SU(2) electrons at fillings 1/3, 2/3 and 11/10 of the lowest Landau level, with softened Coulomb repulsion

Electrons with two degenerate flavours on the infinite plane are confined to the lowest Landau level, with ν particles per flux quantum. Lengths are in magnetic lengths ℓ, and energies in e²/ℓ. The Coulomb law is softened over a length 0.6. The pair potential is v(r) = 1/√(r² + 0.36), with transform v̂(k) = 2π exp(−0.6k)/k. We bound ε, the least interaction energy per particle less the uniform mean field, over all flavour states, in this projected model.

Bounds are rounded outwards: lower ones and their terms down, and upper ones (the trial states' energies) up. Gaps and percentages come from the printed numbers.

The guiding centres Rⱼ have a structure factor s = ⟨|Σⱼ exp(ik·Rⱼ)|²⟩/N ≥ 0, averaged over angles and without the mean density's peak. Write x = k² and [f] = ∫s f exp(−x/2) dx. A particle has on average aₘ = 2ν − 2(−1)ᵐ + [Lₘ] ≥ 0 partners of relative angular momentum m, with Laguerre's Lₘ(x). Swapping a pair's flavours gives −(−1)ᵐ, so the SU(2) generators' structure factor, also nonnegative, has moments [Lₘ]′ = 3 − (3/2)aₘ for even m and −3 + (1/2)aₘ for odd m. Pairs of holes can't be negative in number either, so aₘ ≥ 12 − 12/ν for odd m and 4 − 4/ν for even m. With U = v̂/(4π), ε = ε₀ + [U]/2, where ε₀ = −½∫U exp(−x/2) dx = −0.41152, rounded down. Since s ≥ 0, any W ≤ U has [W] ≤ [U], and any Y ≥ 0 has [Y] ≥ 0. A certificate is a W whose moment the constraints bound from below. Interval arithmetic proves each inequality for all x > 0.

ν = 1/3.
W = 0.171L₀ + 0.035L₁ = 0.206 − 0.035x ≤ U

x | 0.5 | 1 | 2 | 3 | 4 | 7 | 10 | 15
U | 0.4626 | 0.2744 | 0.1513 | 0.1021 | 0.0753 | 0.0386 | 0.0237 | 0.0126
W | 0.1885 | 0.1710 | 0.1360 | 0.1010 | 0.0660 | −0.0390 | −0.1440 | −0.3190

So [W] = 0.272 − 0.412ν + 0.171a₀ + 0.035a₁, and ε ≥ −0.41152 + 0.06733 = −0.34419.

ν = 2/3.
W = 0.06685L₀ + 0.00025L₁ − 0.0021L₂ + 0.00025L₃ + 0.00065L₄ + 0.0004L₅ = 0.0663 − 0.0014x + 0.00655x²/2 − 0.00685x³/6 + 0.00265x⁴/24 − 0.0004x⁵/120 ≤ U
Y = 0.0021L₀ + 0.0005L₁ + 0.0014L₂ + 0.0005L₃ + 0.0001L₄ = 0.0046 − 0.0052x + 0.0035x²/2 − 0.0009x³/6 + 0.0001x⁴/24 ≥ 0

x | 0.5 | 1 | 2 | 4 | 5.6 | 7 | 10 | 13.4
U | 0.4626 | 0.2744 | 0.1513 | 0.0753 | 0.0511 | 0.0386 | 0.0237 | 0.0152
W | 0.0663 | 0.0671 | 0.0691 | 0.0649 | 0.0509 | 0.0345 | 0.0090 | 0.0085
Y | 0.0024 | 0.0010 | 0.0001 | 0.0033 | 0.0081 | 0.0125 | 0.0193 | 0.0226

So [W] − [Y]′ = 0.1212 − 0.1326ν + 0.07a₀ + 0.0008a₄ + 0.0004a₅, and ε ≥ −0.41152 + 0.01640 = −0.39512.

ν = 11/10.
W = 0.044L₀ − 0.0001L₁ − 0.00075L₂ = 0.04315 + 0.0016x − 0.00075x²/2 ≤ U
Y = 0.0004L₀ − 0.0002L₁ + 0.0005L₂ = 0.0007 − 0.0008x + 0.0005x²/2 ≥ 0

x | 0.5 | 1 | 1.6 | 4 | 8.5 | 15
U | 0.4626 | 0.2744 | 0.1851 | 0.0753 | 0.0298 | 0.0126
W | 0.0439 | 0.0444 | 0.0448 | 0.0436 | 0.0297 | −0.0172
Y | 0.0004 | 0.0002 | 0.0001 | 0.0015 | 0.0120 | 0.0450

So [W] − [Y]′ ≥ 0.00468 + 0.0446(a₀ − 4/11), and ε ≥ −0.41152 + 0.00234 = −0.40918.

Upper bounds come from Hartree–Fock states with full flavours and one partly filled. Uniform occupation f of a flavour gives its particles fε₀.

State | ν = 1/3 | ν = 2/3 | ν = 11/10
uniform occupation | −0.1371 | −0.2743 | −0.3778
stripes | −0.2794 (period 4.4) | −0.3454 (period 4.4) | −0.3902 (period 6.8)
triangular Wigner crystal | −0.3037 | −0.3576 (of holes) | −0.3931
triangular crystal of 2-particle bubbles | −0.2747 | −0.3431 (of holes) | −0.3834

Optimized lower bounds follow, first from the pair constraints up to a given m, and last with one group of them left out.

Constraints | ν = 1/3 | ν = 2/3 | ν = 11/10 | Time
s ≥ 0 alone | −0.4116 | −0.4116 | −0.4116 | –
m ≤ 1 | −0.3435 | −0.3959 | −0.4109 | 0.04 s
m ≤ 3 | −0.3353 | −0.3959 | −0.4091 | 0.05 s
m ≤ 5 | −0.3353 | −0.3949 | −0.4090 | 0.06 s
m ≤ 7 | −0.3353 | −0.3940 | −0.4089 | 0.08 s
m ≤ 11 | −0.3351 | −0.3935 | −0.4088 | 0.1 s
m ≤ 15 | −0.3350 | −0.3932 | −0.4088 | 0.2 s
m ≤ 19 | −0.3350 | −0.3931 | −0.4088 | 0.3 s
m ≤ 19 without aₘ ≥ 0 | −0.4116 | −0.4116 | −0.4088 | –
m ≤ 19 without the flavour channel | −0.3350 | −0.3955 | −0.4090 | –
m ≤ 19 without hole pairs | – | – | −0.4116 | –

With gaps relative to the best trial energy:
At ν = 1/3, −0.3350 ≤ ε ≤ −0.3037 (10%); at maximal polarization, the pair constraints of the one partly filled flavour give ε ≥ −0.3341.
At ν = 2/3, −0.3931 ≤ ε ≤ −0.3576 (9.9%); at maximal polarization, the pair constraints of the one partly filled flavour give ε ≥ −0.3728.
At ν = 11/10, −0.4088 ≤ ε ≤ −0.3931 (4.0%); at maximal polarization, the pair constraints of the one partly filled flavour give ε ≥ −0.3937.

The first amplitudes at the relaxations' optima are uncertified, and 0 means under 0.0005.

m | 0 | 1 | 2 | 3 | 4 | 5 | 6 | 7
pseudopotential Vₘ | 0.651 | 0.417 | 0.323 | 0.272 | 0.239 | 0.216 | 0.198 | 0.184
ν = 1/3: aₘ with pair constraints | 0 | 0 | 0 | 0 | 0.49 | 5.36 | 0.12 | 0
in the best trial state | 0 | 0.28 | 0 | 1.40 | 0 | 2.08 | 0 | 1.52
ν = 2/3: aₘ with pair constraints | 0 | 0.40 | 3.01 | 2.80 | 0 | 0 | 0 | 3.26
in the best trial state | 0 | 2.14 | 0 | 2.70 | 0 | 3.04 | 0 | 2.76
ν = 11/10: aₘ with pair constraints | 0.36 | 3.08 | 2.97 | 1.48 | 0.87 | 3.59 | 1.02 | 5.60